Thermal correlation of the spin-½ transverse-field Ising model on the dual bow-tie lattice with two types of bond at T = 4

The infinite dual bow-tie lattice has sites A, B and C in each cell (x,y). With a bare letter meaning cell 0, the bonds of type 1 are the translates of A–B, A–C(0,−1) and B–C; those of type 2 are the translates of A–B(1,0) and B–C(−1,0). Each site has Pauli matrices X, Y, Z, and H is the sum of −XᵢXⱼ over bonds of type 1, (1/2) XᵢXⱼ over bonds of type 2 and −4 Zᵢ over sites. Bound ⟨X₁X₂⟩, where spin 1 is on A and spin 2 is on B, in any equilibrium state at temperature T = 4 that has all of H's symmetries.

Bounds are rounded outwards (lower ones down, upper ones up), unless marked "about". Gaps come from the printed numbers.

In equilibrium no local operator a can lower the free energy, which gives the energy–entropy balance ⟨a†[H,a]⟩/T ≥ ⟨a†a⟩ ln(⟨a†a⟩/⟨aa†⟩). The right side is convex, and so at least its tangent (1 + t)⟨a†a⟩ − c⟨aa†⟩ whenever c ≥ eᵗ.

Number the nearby sites 3 = C(0,−1), 4 = B(1,0), 5 = C, 6 = A(−1,0), 7 = C(−1,0). Then [H, X₁] = −8iY₁ and [H, Z₁] = 2iY₁X₂ + 2iY₁X₃ − iY₁X₄, and so on. Symmetry, with complex conjugation, reduces the averages needed below to m₁ = ⟨X₁X₂⟩, m₂ = ⟨Y₁Y₂⟩, m₃ = ⟨Z₁Z₂⟩, m₄ = ⟨X₁X₄⟩, m₅ = ⟨X₁X₅⟩, m₆ = ⟨X₁X₆⟩, m₇ = ⟨X₁X₇⟩, m₈ = ⟨X₁X₃⟩, m₉ = ⟨X₂X₃⟩, m₁₀ = ⟨X₂X₄⟩, m₁₁ = ⟨Z₁⟩, m₁₂ = ⟨Z₁X₂X₃⟩ and m₁₃ = ⟨Z₁X₂X₄⟩. Each inequality is scaled to whole numbers.

For a lower bound:
a = Z₂ − iX₁Y₂ + iY₁X₂ − Z₁ has ⟨a†a⟩ = 4 − 4m₁ − 4m₂ − 4m₃, ⟨aa†⟩ = 4 + 4m₁ + 4m₂ − 4m₃ and ⟨a†[H,a]⟩ = −8 + 12m₁ + 8m₂ + 8m₃ − 6m₄ − 4m₅ + 2m₆ + 2m₇ + 4m₈ − 4m₉ + 2m₁₀, and with t = 1/2, c = 5/3 gives −8 + 94m₁ + 88m₂ + 8m₃ − 9m₄ − 6m₅ + 3m₆ + 3m₇ + 6m₈ − 6m₉ + 3m₁₀ ≥ 0.
Stationarity, ⟨[H, Y₁X₂]⟩ = 0, gives 8m₁ − 8m₂ − 2m₁₁ − 2m₁₂ + m₁₃ = 0.
Added with weights 1, 11, these make −8 + 182m₁ + 8m₃ − 9m₄ − 6m₅ + 3m₆ + 3m₇ + 6m₈ − 6m₉ + 3m₁₀ − 22m₁₁ − 22m₁₂ + 11m₁₃ ≥ 0. As no m exceeds 1 in size, m₁ ≥ −1/2.

For an upper bound:
a = Z₂ + iX₁Y₂ − iY₁X₂ − Z₁ has ⟨a†a⟩ = 4 + 4m₁ + 4m₂ − 4m₃, ⟨aa†⟩ = 4 − 4m₁ − 4m₂ − 4m₃ and ⟨a†[H,a]⟩ = 8 + 12m₁ + 8m₂ − 8m₃ − 6m₄ + 4m₅ − 2m₆ − 2m₇ + 4m₈ + 4m₉ − 2m₁₀, and with t = 3/2, c = 9/2 gives 20 − 50m₁ − 52m₂ − 20m₃ − 3m₄ + 2m₅ − m₆ − m₇ + 2m₈ + 2m₉ − m₁₀ ≥ 0.
Stationarity, ⟨[H, Y₁X₂]⟩ = 0, gives −8m₁ + 8m₂ + 2m₁₁ + 2m₁₂ − m₁₃ = 0.
Added with weights 2, 13, these make 40 − 204m₁ − 40m₃ − 6m₄ + 4m₅ − 2m₆ − 2m₇ + 4m₈ + 4m₉ − 2m₁₀ + 26m₁₁ + 26m₁₂ − 13m₁₃ ≥ 0. As no m exceeds 1 in size, m₁ ≤ 169/204, about 0.828.

Imposing this for every a on k connected sites, at 12 equally spaced t up to ±2.2, with stationarity and positive density matrices on k + 1 sites, is a semidefinite program. Gaps are relative to the last interval's midpoint, 0.160.
k | shapes of k sites | unknown averages | m₁ ≥ | m₁ ≤ | gap | time
1 | 2 | 11 | −0.333 | 0.870 | 752% | 0.09 s
2 | 3 | 74 | 0.057 | 0.262 | 128% | 0.3 s
3 | 7 | 605 | 0.117 | 0.202 | 53% | 11 s

At k = 3, the range is [−0.770, 0.770] without the balance inequalities, [0.107, 0.311] with only the negative t, [0.098, 0.218] with only the positive t, and [0.116, 0.210] with four t up to ±1.8. Leaving out stationarity gives [0.061, 0.279]. At other temperatures, with the t spaced to suit, it is [0.055, 0.066] at T = 16, [0.092, 0.129] at T = 8, [0.113, 0.215] at T = 2 and [0.112, 0.176] at T = 1.